The equation of state of the spinless t–V model on a chain with four-rings and four sites per cell

Spinless fermions move on an infinite one-dimensional lattice with sites A, B, C and D in each cell. Each cell's bonds, with the far end's cell offset in brackets, are of four types:
  α: A–C, B–C
  β: C–D
  γ: A–B(1)
  δ: C–C(1)
Coordination numbers are 2 for A and B, 5 for C, and 1 for D.

  H = Σ_bonds [−t T_ij + V n_i n_j],

with T_ij = c†_i c_j + h.c. and n_i = c†_i c_i. Here t = 1 and V = 2. Let e(n) be the ground-state energy per site at n fermions per site. What do bounds on it prove about the chemical potential, the charge gap at n = 1/2 and phase separation?

Bounds are rounded outwards (lower ones down, upper ones up), the lines' intercepts down and trial values Φ up; a tiny safety margin can shift even round values. Percentages come from the printed numbers.

Lower bounds come from Anderson's argument. In a symmetry-averaged state equivalent terms have equal means, so one cell of H − μ Σ n_i has the same mean as any cluster operator h with the same total coefficient for each type of term. That mean is at least the lowest level of h over all particle numbers. The equivalent sites are A ~ B. The coefficients are optimized on the sites A0 C0 D0 B1 C1 D1, and then on A0 C0 D0 A1 B1 C1 D1 A2 B2 C2 D2 B3 C3, in 3 s a point. Sites are named by position, so B1 is site B of cell 1. Upper bounds are from matrix-product states of bond dimension up to 56. The gap between the two is given relative to the energy that the upper bound gains over uncorrelated sites, filled at random.

At n = 1/2, with sites numbered from 1 as listed, the coefficients on six sites, at μ = 2.29, round to
  h = −2(T_12 + T_45)/2 − (T_23 + T_56)/2 − T_14 − T_25 + 4(n_1 n_2 + n_4 n_5)/2 + 2(n_2 n_3 + n_5 n_6)/2 + 2 n_1 n_4 + 2 n_2 n_5 − 4.58(n_1 + n_4)/2 − 2.29(n_2 + n_5)/2 − 2.29(n_3 + n_6)/2.
With 0, 1, 2, … fermions the lowest levels are about 0.00, −3.89, −5.26, −6.505, −6.505, −4.45, 0.84. The proved minimum gives e ≥ [−6.5054 + 2.29 × 2]/4 ≥ −0.4814.

The table's other lower bounds, including all those on 13 sites, come from separate certificates that are not shown. Unless stated otherwise, what follows uses the better lower bound in each row. Each certificate holds at every density, as a line of slope μ below e(n).
n | lower bound, 6 sites | lower bound, 13 sites | upper bound | uncorrelated sites | gap | the better bound's line
1/8 | −0.4018 | −0.3357 | −0.3218 | 0.0391 | 3.9% | −0.1304 − 1.643n
1/4 | −0.5200 | −0.4413 | −0.4305 | 0.1563 | 1.8% | −0.3556 − 0.343n
3/8 | −0.5187 | −0.4468 | −0.4377 | 0.3516 | 1.2% | −0.454 + 0.019n
1/2 | −0.4814 | −0.4356 | −0.4340 | 0.6250 | 0.15% | −1.3141 + 1.757n
7/12 | −0.2905 | −0.2313 | −0.2256 | 0.8507 | 0.53% | −1.6827 + 2.488n
5/8 | −0.1951 | −0.1248 | −0.1162 | 0.9766 | 0.79% | −1.8167 + 2.707n
3/4 | 0.2431 | 0.2839 | 0.2857 | 1.4063 | 0.16% | −2.9989 + 4.377n
5/6 | 0.6984 | 0.7617 | 0.7785 | 1.7361 | 1.8% | −4.87 + 6.758n
7/8 | 0.9539 | 1.0705 | 1.0977 | 1.9141 | 3.3% | −7.1598 + 9.406n
Exactly, e(0) = 0 and e(1) = 2.5.

Since e is convex, its slopes on either side of n lie between those of any chords to a lower and a higher density. The best chords give:
  n = 1/8: μ ≥ (−0.3357 − 0)/0.125 ≥ −2.69 and μ ≤ (−0.4305 + 0.3357)/0.125 ≤ −0.75
  n = 1/4: μ ≥ (−0.4413 + 0.3218)/0.125 ≥ −0.96 and μ ≤ (−0.4377 + 0.4413)/0.125 ≤ 0.03
  n = 3/8: μ ≥ (−0.4468 + 0.4305)/0.125 ≥ −0.14 and μ ≤ (−0.4340 + 0.4468)/0.125 ≤ 0.11
  n = 1/2: μ ≥ (−0.4356 + 0.4377)/0.125 ≥ 0.01 and μ ≤ (−0.2256 + 0.4356)/(1/12) ≤ 2.52
  n = 7/12: μ ≥ (−0.2313 + 0.4340)/(1/12) ≥ 2.43 and μ ≤ (−0.1162 + 0.2313)/(1/24) ≤ 2.77
  n = 5/8: μ ≥ (−0.1248 + 0.4340)/0.125 ≥ 2.47 and μ ≤ (0.2857 + 0.1248)/0.125 ≤ 3.29
  n = 3/4: μ ≥ (0.2839 + 0.1162)/0.125 ≥ 3.20 and μ ≤ (0.7785 − 0.2839)/(1/12) ≤ 5.94
  n = 5/6: μ ≥ (0.7617 − 0.2857)/(1/12) ≥ 5.71 and μ ≤ (1.0977 − 0.7617)/(1/24) ≤ 8.07
  n = 7/8: μ ≥ (1.0705 − 0.7785)/(1/24) ≥ 7.00 and μ ≤ (2.5 − 1.0705)/0.125 ≤ 11.44
The charge gap at n = 1/2, the jump of the slope, is at most 2.52 − 0.01 = 2.51. Chords cannot show that it is positive.

If two densities coexist, e is linear between them. That rules out these pairs, and any that enclose them:
  0 and 1/4: mixed with weights 1/2 and 1/2, they have energy at least −0.2207, but e(1/8) ≤ −0.3218;
  1/8 and 3/8: mixed with weights 1/2 and 1/2, they have energy at least −0.3913, but e(1/4) ≤ −0.4305;
  3/8 and 7/12: mixed with weights 2/5 and 3/5, they have energy at least −0.3175, but e(1/2) ≤ −0.4340;
  7/12 and 3/4: mixed with weights 3/4 and 1/4, they have energy at least −0.1025, but e(5/8) ≤ −0.1162;
  5/8 and 5/6: mixed with weights 2/5 and 3/5, they have energy at least 0.4071, but e(3/4) ≤ 0.2857;
  3/4 and 7/8: mixed with weights 1/3 and 2/3, they have energy at least 0.8083, but e(5/6) ≤ 0.7785;
  5/6 and 1: mixed with weights 3/4 and 1/4, they have energy at least 1.1962, but e(7/8) ≤ 1.0977.

At a given μ the density minimizes e − μn. A line a + sn and a trial value Φ of e − μn then require a + (s − μ)n ≤ Φ.
  At μ = 0.5 the state with n = 1/2 reaches −0.6840, so n ≥ (−0.6840 + 0.4540)/(0.019 − 0.5) ≥ 0.47 and n ≤ (−0.6840 + 1.3141)/(1.757 − 0.5) ≤ 0.51.
  At μ = 3 the state with n = 5/8 reaches −1.9912, so n ≥ (−1.9912 + 1.6827)/(2.488 − 3) ≥ 0.60 and n ≤ (−1.9912 + 2.9989)/(4.377 − 3) ≤ 0.74.
  At μ = 5 the state with n = 3/4 reaches −3.4643, so n ≥ (−3.4643 + 2.9989)/(4.377 − 5) ≥ 0.74 and n ≤ (−3.4643 + 4.8700)/(6.758 − 5) ≤ 0.80.
  At μ = 7 the state with n = 5/6 reaches −5.0548, so n ≥ (−5.0548 + 2.9989)/(4.377 − 7) ≥ 0.78 and n ≤ (−5.0548 + 7.1598)/(9.406 − 7) ≤ 0.88.